The shared triton in the enol of malonaldehyde

In the enol of malonaldehyde (SMILES O=C/C=C\O), let x be the part of the nuclei's displacement that changes sign when the triton moves from one O to the other, and y the accompanying part that does not, in mass-weighted units of 0.541 and 0.495 √u Å. In cm⁻¹, on the whole plane,

H = −57.6 ∂²/∂x² − 68.8 ∂²/∂y² + V(x) + 1990(y − x²)², V = −1894.2x² + 1017.1x⁴.

The surface was fitted to MP2/def2-TZVP energies near the valley, for |x| ≤ 1 (rms error 40 cm⁻¹); the rounded numbers define H. With other modes frozen and an approximate barrier, its splittings can be far from the molecule's. Bound the lowest levels that are even and odd in x, E₀ and E₁, and δ = E₁ − E₀. All claims are about this model, not about experiment.

Bounds, including intermediate ones, derived ones and any figure marked "at least", are rounded outwards (lower ones down, upper ones up). Percentages and values of δ come from the printed numbers.

The valley y = x² has minima of −881.9 at x = ±0.965. At each x, the motion in y is an oscillator with ground energy √(68.8·1990) ≥ 370.016. Replacing it by that number lowers H (Brattsev and Epstein's form of the Born–Oppenheimer bound). The remaining −57.6 d²/dx² + V has certified levels above −466.940 and −438.302, so E₀ and E₁ are at least −96.924 and −68.286.

The same oscillator state, f(x)exp(−a(y − x²)²/2) with a = √(1990/68.8), gives Born and Huang's upper bounds. Its dependence on x adds 2·57.6·ax² ≤ 619.6x² to V, and the levels are at most 243.841 and 367.210. Holding the Gaussian at y = 0.58 instead turns V into 669.436 − 4202.6x² + 3007.1x⁴, and gives 204.551 and 230.518.

For a convergent lower bound, set aside 0.2 of the spring as a fixed oscillator:

1990(y − x²)² = 398(y − 0.58)² + 1592S² − (398/0.8)(x² − 0.58)², S = y − 0.58 − (x² − 0.58)/0.8.

V plus the negative term is about −14762.92 + 4190.66x² + 519.6(x² − 5.3)². So H is two oscillators, with quanta 982.61 and 330.95, plus squares. Bazley and Fox's S² ≥ SPS, with P the projector on products of N states in x, of one parity, and L in y, and the like for the other square, leaves a finite matrix. The upper ends are Ritz values in (N + 1) × (L + 1) states. Past 8 × 6, each row is the tightest on E₀ of three sizes tried.

N × L | E₀ | E₁ | δ | time
3 × 2 | [−7986, 132] | [−6899, 158] | [−7031, 8144] | 20 ms
4 × 3 | [−5790, 92] | [−4661, 131] | [−4753, 5921] | 20 ms
6 × 4 | [−1212, 84] | [−139, 123] | [−223, 1335] | 30 ms
8 × 6 | [79.8, 81.3] | [119.0, 120.5] | [37.7, 40.7] | 30 ms
8 × 11 | [80.88, 80.99] | [120.126, 120.188] | [39.13, 39.31] | 70 ms
11 × 15 | [80.98280, 80.98330] | [120.18258, 120.18293] | [39.19928, 39.20013] | 200 ms

This passes the adiabatic lower bound at 8 × 6. Relative to the zero-point energy 963, that bound is off by 18%, Born and Huang's by 17% and the fixed Gaussian's by 13%. For this model of the enol of malonaldehyde with a triton, the best bounds above give 39.19928 ≤ δ ≤ 39.20013. Differences of one-sided bounds are not bounds: the valley alone gives δ ≈ 28.638 (too low), Born and Huang's state gives δ ≈ 123.369 (too high) and the fixed Gaussian gives δ ≈ 25.967 (too low). E₀ lies below the saddle's energy plus the zero-point energy in y, by at least 280.

Gaps and ratios use the printed bounds unless stated. Intermediate decimals and uncertified values are each rounded from full precision.